Testing second-order perturbation theory for a cosine potential between two walls

(a) A particle on 0 < θ < π, with ψ = 0 at both ends, has H = −d²/dθ² + V with V = 4 cos θ − 3 cos 2θ (ħ²/2m = 1). E₀ is its lowest energy. Let C be the energy through second order in P = V. First order is too high and the second-order term is negative, which suggests E₀ ≥ C. Prove or refute this.
(b) As in (a), with V = 4 cos θ − 6 cos 2θ.

Bounds are rounded outwards (lower ones down, upper ones up), and in the proof C is rounded towards E₀. Gaps and percentages come from the rounded numbers as printed.

(a) Writing ψ = f(θ) sin θ turns H into −∇² + V on f, where ∇²f = f″ + 2f′ cot θ, with weight sin²θ, and V gains the constant 1. With c = cos θ ∈ [−1, 1] and the constant 1 included, V = −6c² + 4c + 4.

Without P = −6c² + 4c + 3 the state is φ = 1, at energy 1. Averaging over the normalized measure, ⟨cⁿ⁺²⟩/⟨cⁿ⟩ = (n + 1)/(n + 4) and odd moments vanish, so ⟨c²⟩ = 1/4 and ⟨c⁴⟩ = 1/8. Then the first order is ⟨−6c² + 4c + 3⟩ = −3/2 + 3 = 3/2. The correction gφ solves −∇²g = 6c² − 4c − 3/2, and matching powers gives g = 3c²/4 − 4c/3. The second order is
  ⟨g(P − 3/2)⟩ = ⟨−9c⁴/2 + 11c³ − 101c²/24 − 2c⟩ = −9/16 − 101/96 = −155/96
so C = 1 + 3/2 − 155/96 = 85/96 > 0.88.

Take f = 1 − 2c + 2c², so that f′ = (2 − 4c) sin θ. Averaging over the normalized measure, ⟨cⁿ⁺²⟩/⟨cⁿ⟩ = (n + 1)/(n + 4) and odd moments vanish, so ⟨c²⟩ = 1/4, ⟨c⁴⟩ = 1/8 and ⟨c⁶⟩ = 5/64. Then
  norm = ⟨4c⁴ − 8c³ + 8c² − 4c + 1⟩ = 1/2 + 2 + 1 = 7/2
  kinetic = ⟨−16c⁴ + 16c³ + 12c² − 16c + 4⟩ = −2 + 3 + 4 = 5
  potential = ⟨−24c⁶ + 64c⁵ − 64c⁴ + 24c³ + 10c² − 12c + 4⟩ = −15/8 − 8 + 5/2 + 4 = −27/8
and E₀ ≤ (5 − 27/8)/(7/2) = 13/28 < 0.47. That is less than C, so the claim is false.

A valid lower bound. For real W(θ), integrating ‖f′ + Wf‖² by parts gives H = A†A + U, with A = d/dθ + W and U = V + div W − W², where div W = W′ + 2W cot θ. As A†A ≥ 0, E₀ ≥ inf U, and a number lies under U if the difference can be written with no negative term. With W = (bc + a) sin θ, U = b²c⁴ + 2abc³ + (a² − b² + 4b − 6)c² + (−2ab + 3a + 4)c − a² − b + 4, and inf U is largest near a = −1.41 and b = 0.753. For W = (3c/4 − 11/8) sin θ,
  div W = 3c² − 33c/8 − 3/4 and W² = −9c⁴/16 + 33c³/16 − 85c²/64 − 33c/16 + 121/64
  U = 9c⁴/16 − 33c³/16 − 107c²/64 + 31c/16 + 87/64
  U = (c + 3/4)²[(1 − c)(75/32 − 9c/16) + 7/256] + (c/64 + 105/4096) ≥ 0
so E₀ ≥ 0.

So 0.00 ≤ E₀ ≤ 0.47, a gap of 6.4% of the zero-point energy (7.30). Numerically (uncertified) E₀ ≈ 0.296. On the same scale the lower bound misses it by 4.1%, and the upper by 2.4%. C ≈ 0.885 lies above the numerical E₀ by 8.1% of that scale.

(b) With c = cos θ ∈ [−1, 1] and the constant 1 included, V = −12c² + 4c + 7.

Without P = −12c² + 4c + 6 the state is φ = 1, at energy 1. Averaging over the normalized measure, ⟨cⁿ⁺²⟩/⟨cⁿ⟩ = (n + 1)/(n + 4) and odd moments vanish, so ⟨c²⟩ = 1/4 and ⟨c⁴⟩ = 1/8. Then the first order is ⟨−12c² + 4c + 6⟩ = −3 + 6 = 3. The correction gφ solves −∇²g = 12c² − 4c − 3, and matching powers gives g = 3c²/2 − 4c/3. The second order is
  ⟨g(P − 3)⟩ = ⟨−18c⁴ + 22c³ − 5c²/6 − 4c⟩ = −9/4 − 5/24 = −59/24
so C = 1 + 3 − 59/24 = 37/24 > 1.54.

Take f = 1 − 4c + 5c², so that f′ = (4 − 10c) sin θ. Averaging over the normalized measure, ⟨cⁿ⁺²⟩/⟨cⁿ⟩ = (n + 1)/(n + 4) and odd moments vanish, so ⟨c²⟩ = 1/4, ⟨c⁴⟩ = 1/8 and ⟨c⁶⟩ = 5/64. Then
  norm = ⟨25c⁴ − 40c³ + 26c² − 8c + 1⟩ = 25/8 + 13/2 + 1 = 85/8
  kinetic = ⟨−100c⁴ + 80c³ + 84c² − 80c + 16⟩ = −25/2 + 21 + 16 = 49/2
  potential = ⟨−300c⁶ + 580c⁵ − 297c⁴ − 80c³ + 138c² − 52c + 7⟩ = −375/16 − 297/8 + 69/2 + 7 = −305/16
and E₀ ≤ (49/2 − 305/16)/(85/8) = 87/170 < 0.52. That is less than C, so the claim is false.

A valid lower bound. With W = (kc² + bc + a) sin θ, U = k²c⁶ + 2bkc⁵ + (2ak + b² − k²)c⁴ + (2ab − 2bk + 5k)c³ + (a² − 2ak − b² + 4b − 12)c² + (−2ab + 3a − 2k + 4)c − a² − b + 7, and inf U is largest near a = −2.07, b = 1.62 and k = 0.741. For W = (4c²/5 + 17c/10 − 41/20) sin θ,
  div W = 4c³ + 34c²/5 − 31c/4 − 17/10 and W² = −16c⁶/25 − 68c⁵/25 + 103c⁴/100 + 969c³/100 − 1837c²/400 − 697c/100 + 1681/400
  U = 16c⁶/25 + 68c⁵/25 − 103c⁴/100 − 569c³/100 − 243c²/400 + 161c/50 + 439/400
  U + 3/20 = (c + 1)[(c + 5/8)²[(1 − c)[(1 − c)(16c/25 + 64/25) + 12/25] + 2/25] + (c/100 + 23/800)] ≥ 0
so E₀ ≥ −3/20 = −0.15.

So −0.15 ≤ E₀ ≤ 0.52, a gap of 6.7% of the zero-point energy (9.94). Numerically (uncertified) E₀ ≈ −0.056. On the same scale the lower bound misses it by 0.95%, and the upper by 5.8%. C ≈ 1.542 lies above the numerical E₀ by 16% of that scale.